Proving Temple's hypothesis for ¹A₁′, ³E₁′ and ³A₂″ in H₇⁵⁺ (pentagonal bipyramid, R = 3 bohr)

Two electrons move in the continuum around fixed nuclei: H(1) and H(2) are the poles of a pentagonal bipyramid with every edge R, and H(3), H(4), H(5), H(6) and H(7) go round its equator, where R = 3. In atomic units Ĥ = h₁ + h₂ + 1/r₁₂, with h = −∇²/2 − 1/r_H(1) − 1/r_H(2) − 1/r_H(3) − 1/r_H(4) − 1/r_H(5) − 1/r_H(6) − 1/r_H(7). Energies omit the nuclear repulsion, 15·1/3 + 1/3.154 + 5·1/4.854 ≈ 6.347. The point group is D5h, with H(1) at (0, 0, 1.58) and H(3) at (2.55, 0, 0) and the others placed by symmetry. In each of the sectors ¹A₁′ (totally symmetric), ³E₁′ (transforming like x) and ³A₂″ (transforming like z), the levels are E₀ ≤ E₁ ≤ …, with each multiplet counted once. How much repulsion must a bound on E₁ keep for Temple's inequality to bound E₀?

Bounds are rounded outwards (lower ones and ρ down, upper ones up). Gaps and widths come from the printed numbers, and the gaps are rounded up.

For a normalized ψ of K symmetrized correlated Gaussians, λ = ⟨Ĥ⟩ is an upper bound and r = (Ĥ − λ)ψ is the residual. If λ < ρ ≤ E₁, then (Ĥ − E₀)(Ĥ − ρ) ≥ 0, which gives Temple's E₀ ≥ λ − ‖r‖²/(ρ − λ). Even with half its kinetic energy, h is certified to stay above −3.6. So with T the electrons' kinetic energy and any s > 0, Ĥ + c ≥ (T + s)/2 for c = 7.2 + s/2. Dividing the product by Ĥ + c discounts the residual's short wavelengths, and gives the weighted bound E₀ ≥ λ − μ(ρ + c)/(ρ − λ) for a certified μ ≥ 2⟨r|(T + s)⁻¹|r⟩. Both norms are rounded up far enough to cover the rounding of λ.

The states of h below −1.02 are counted by the eigenvalues above 1 of its Birman–Schwinger kernel. Expanding that in 1428 Sturmians, with a bound on the rest, shows that eigenvalue number 29 is at most 0.976, so there are only 28: 5×a₁′ + 4×e₁′ + 3×a₂″ + 3×e₂′ + 2×e₁″ + e₂″. Gaussian orbitals |i⟩ approximate those, and e₁′ + e₂′ + a₂″ more allow for correlation. Bounds on their residuals prove h ≥ Σ eᵢ|i⟩⟨i| − 1.02(1 − P), where P projects on all 33. These are the main ones used below, with their radius about the centre of charge, their mean inverse distance from each kind of centre (which shows where they sit) and their e:

orbital | √⟨r²⟩ | ⟨1/r_H(1)⟩ | ⟨1/r_H(3)⟩ | e
1a₁′ | 1.85 | 0.60 | 0.39 | −2.7497
1e₁′ | 2.47 | 0.39 | 0.44 | −2.3383
1a₂″ | 2.04 | 0.77 | 0.33 | −2.3359
2a₁′ | 2.60 | 0.53 | 0.42 | −2.0813
1e₂′ | 2.8 | 0.34 | 0.47 | −2.0216
3a₁′ | 2.8 | 0.47 | 0.31 | −1.6776
1e₁″ | 2.9 | 0.39 | 0.32 | −1.6452
2e₁′ | 3.2 | 0.37 | 0.35 | −1.4600
2a₂″ | 3.5 | 0.41 | 0.29 | −1.4381
3a₂″ | 3.6 | 0.36 | 0.27 | −1.2550
4a₁′ | 4.5 | 0.29 | 0.26 | −1.1940

Without repulsion a configuration has its bare energy, the sum of its e. A state with an electron outside P is only known to lie above −2.7497 − 1.02 = −3.7697, a ceiling on every bound from these orbitals. Bazley's projection restores part of the repulsion: by Cauchy–Schwarz, 1/r₁₂ is at least the operator that is (Q r₁₂ Q)⁻¹ on a set Q of configurations and 0 elsewhere, so that replacement lowers every level. A bound is set either by an eigenvalue of the matrix inside Q or by something left outside. Q starts from the lowest two configurations. Each later step adds the lowest one outside if that holds the bound down, and otherwise the one that gains most at that step. The first few give a certificate: with their bare energies D on a diagonal and a rounded matrix M ≥ Q r₁₂ Q, completing squares in D + M⁻¹ − x leaves as many negative ones as there are eigenvalues below x. That is done with the exact M⁻¹ and shown rounded, without terms under 0.0005, and rounding M and x can leave it a little below the table's row for the same configurations. The conclusions use each table's last row, and not these short certificates. Each table also shows how far below λ the two bounds on E₀ fall with that ρ, rounded up.

¹A₁′ has 5·6/2 (a₁′⊗a₁′) + 5·6/2 (e₁′⊗e₁′) + 4·5/2 (a₂″⊗a₂″) + 4·5/2 (e₂′⊗e₂′) + 2·3/2 (e₁″⊗e₁″) + 1·2/2 (e₂″⊗e₂″) = 54 configurations. With K = 64 (51 s), λ = −5.036920, ‖r‖² = 0.0283, s = 1, c = 7.7 and μ = 3.92×10⁻⁵.

added to Q | its bare energy | ρ set by | ρ | ρ − λ | Temple gap | weighted gap
nothing |  | 1a₁′ 2a₁′ | −4.831 | 0.205920 | 0.138 | 0.000547
(1a₁′)² | −2.7497 − 2.7497 = −5.4994 | 1a₁′ 2a₁′ | −4.831 | 0.205920 | 0.138 | 0.000547
1a₁′ 2a₁′ | −2.7497 − 2.0813 = −4.8310 | (1e₁′)² | −4.677 | 0.359920 | 0.0787 | 0.000330
(1e₁′)² | −2.3383 − 2.3383 = −4.6766 | (1a₂″)² | −4.672 | 0.364920 | 0.0776 | 0.000326
(1a₂″)² | −2.3359 − 2.3359 = −4.6718 | Q's matrix | −4.500 | 0.536920 | 0.0528 | 0.000234
1e₁′ 2e₁′ | −2.3383 − 1.4600 = −3.7983 | Q's matrix | −4.496 | 0.540920 | 0.0524 | 0.000233
1a₁′ 4a₁′ | −2.7497 − 1.1940 = −3.9437 | Q's matrix | −4.493 | 0.543920 | 0.0521 | 0.000232
all 54 |  | Q's matrix | −4.484 | 0.552920 | 0.0512 | 0.000229

Dropping the repulsion already gives ρ > λ. For the first three, with x = −4.491:

rows of M | rows of M⁻¹, to four decimals | diagonal of D + M⁻¹ − x
2.42  −0.41  0.54 | 0.4351  0.0447  −0.0642 | −0.5733
−0.41  2.90  −0.76 | 0.0447  0.3729  0.0828 | 0.0329
0.54  −0.76  3.13 | −0.0642  0.0828  0.3507 | 0.1651

The quadratic form is about −0.573(v₁ − 0.078v₂ + 0.112v₃)² + 0.172(v₃ + 0.452v₂)² + 0.0012v₂². Outside Q nothing is below (1a₂″)² at −4.6718, so E₁ ≥ −4.6718.

³E₁′ has 5·5 (a₁′⊗e₁′) + 5·4 (e₁′⊗e₂′) + 4·2 (a₂″⊗e₁″) + 4·3/2 (e₂′⊗e₂′) + 2·1 (e₁″⊗e₂″) = 61 configurations. With K = 64 (48 s), λ = −4.758491, ‖r‖² = 0.0350, s = 1, c = 7.7 and μ = 7.03×10⁻⁵.

added to Q | its bare energy | ρ set by | ρ | ρ − λ | Temple gap | weighted gap
nothing |  | 1e₁′ 2a₁′ | −4.420 | 0.338491 | 0.104 | 0.000682
1a₁′ 1e₁′ | −2.7497 − 2.3383 = −5.0880 | 1e₁′ 2a₁′ | −4.420 | 0.338491 | 0.104 | 0.000682
1e₁′ 2a₁′ | −2.3383 − 2.0813 = −4.4196 | 1e₁′ 1e₂′ | −4.360 | 0.398491 | 0.0879 | 0.000590
1e₁′ 1e₂′ | −2.3383 − 2.0216 = −4.3599 | 1a₁′ 2e₁′ | −4.210 | 0.548491 | 0.0639 | 0.000448
1a₁′ 2e₁′ | −2.7497 − 1.4600 = −4.2097 | Q's matrix | −4.147 | 0.611491 | 0.0573 | 0.000409
2a₁′ 2e₁′ | −2.0813 − 1.4600 = −3.5413 | Q's matrix | −4.139 | 0.619491 | 0.0565 | 0.000405
1e₂′ 2e₁′ | −2.0216 − 1.4600 = −3.4816 | Q's matrix | −4.136 | 0.622491 | 0.0563 | 0.000403
all 61 |  | Q's matrix | −4.129 | 0.629491 | 0.0557 | 0.000399

Dropping the repulsion already gives ρ > λ. For the first three, with x = −4.149:

rows of M | rows of M⁻¹, to four decimals | diagonal of D + M⁻¹ − x
3.28  −0.57  −0.47 | 0.3178  0.0440  0.0369 | −0.6212
−0.57  3.74  0.45 | 0.0440  0.2777  −0.0297 | 0.0071
−0.47  0.45  3.51 | 0.0369  −0.0297  0.2937 | 0.0828

The quadratic form is about −0.621(v₁ − 0.071v₂ − 0.059v₃)² + 0.0849(v₃ − 0.319v₂)² + 0.0015v₂². Outside Q nothing is below 1a₁′ 2e₁′ at −4.2097, so E₁ ≥ −4.2097.

³A₂″ has 5·4 (a₁′⊗a₂″) + 5·2 (e₁′⊗e₁″) + 4·1 (e₂′⊗e₂″) = 34 configurations. With K = 64 (51 s), λ = −4.723813, ‖r‖² = 0.0271, s = 1, c = 7.7 and μ = 2.02×10⁻⁵.

added to Q | its bare energy | ρ set by | ρ | ρ − λ | Temple gap | weighted gap
nothing |  | 1a₂″ 2a₁′ | −4.418 | 0.305813 | 0.0887 | 0.000217
1a₁′ 1a₂″ | −2.7497 − 2.3359 = −5.0856 | 1a₂″ 2a₁′ | −4.418 | 0.305813 | 0.0887 | 0.000217
1a₂″ 2a₁′ | −2.3359 − 2.0813 = −4.4172 | 1a₁′ 2a₂″ | −4.188 | 0.535813 | 0.0506 | 0.000133
1a₁′ 2a₂″ | −2.7497 − 1.4381 = −4.1878 | Q's matrix | −4.116 | 0.607813 | 0.0446 | 0.000120
1a₂″ 4a₁′ | −2.3359 − 1.1940 = −3.5299 | Q's matrix | −4.113 | 0.610813 | 0.0444 | 0.000119
2a₁′ 3a₂″ | −2.0813 − 1.2550 = −3.3363 | Q's matrix | −4.111 | 0.612813 | 0.0443 | 0.000119
1e₁″ 2e₁′ | −1.6452 − 1.4600 = −3.1052 | Q's matrix | −4.109 | 0.614813 | 0.0441 | 0.000118
all 34 |  | Q's matrix | −4.105 | 0.618813 | 0.0438 | 0.000118

Dropping the repulsion already gives ρ > λ. For the first three, with x = −4.118:

rows of M | rows of M⁻¹, to four decimals | diagonal of D + M⁻¹ − x
3.00  −0.01  −0.35 | 0.3370  −0.0006  0.0314 | −0.6306
−0.01  3.33  0.17 | −0.0006  0.3010  −0.0137 | 0.0018
−0.35  0.17  3.76 | 0.0314  −0.0137  0.2695 | 0.1997

The quadratic form is about −0.631(v₁ + 0.001v₂ − 0.050v₃)² + 0.201(v₃ − 0.068v₂)² + 0.0009v₂². Outside Q nothing is below 1a₂″ 3a₁′ at −4.0135, so E₁ ≥ −4.118, against the table's −4.116.

Below, E₀ is enclosed by λ and the smallest gap. Separate Ritz calculations bound E₁ from above. The width of E₀'s enclosure is given relative to the ionization energy (the ion's ground energy, from a separate trial function, less this level's upper bound: −2.749 + 5.036 = 2.287 for ¹A₁′, −2.749 + 4.758 = 2.009 for ³E₁′, −2.749 + 4.723 = 1.974 for ³A₂″).

sector | leading configurations of E₀ → E₁ (uncertified) | E₀ | width | E₁ | E₁ − E₀
¹A₁′ | (1a₁′)² (94%) → 1a₁′ 2a₁′ (68%) | [−5.037149, −5.036920] | 0.010% | [−4.484, −4.474] | [0.552, 0.564]
³E₁′ | 1a₁′ 1e₁′ (98%) → 1e₁′ 2a₁′ (88%) | [−4.758890, −4.758491] | 0.020% | [−4.129, −4.120] | [0.629, 0.639]
³A₂″ | 1a₁′ 1a₂″ (98%) → 1a₂″ 2a₁′ (97%) | [−4.723931, −4.723813] | 0.0060% | [−4.105, −4.094] | [0.618, 0.630]

The second Ritz value of ψ's Gaussians, −4.459 in ¹A₁′, −4.108 in ³E₁′ and −4.086 in ³A₂″, is above E₁ and would be a false ρ. The lowest triplet is ³E₁′, as the same methods give ³A₂″ ≥ −4.723931, ³A₁′ ≥ −4.4856, ³E₂′ ≥ −4.4424 and at least −4.3583 in every other sector.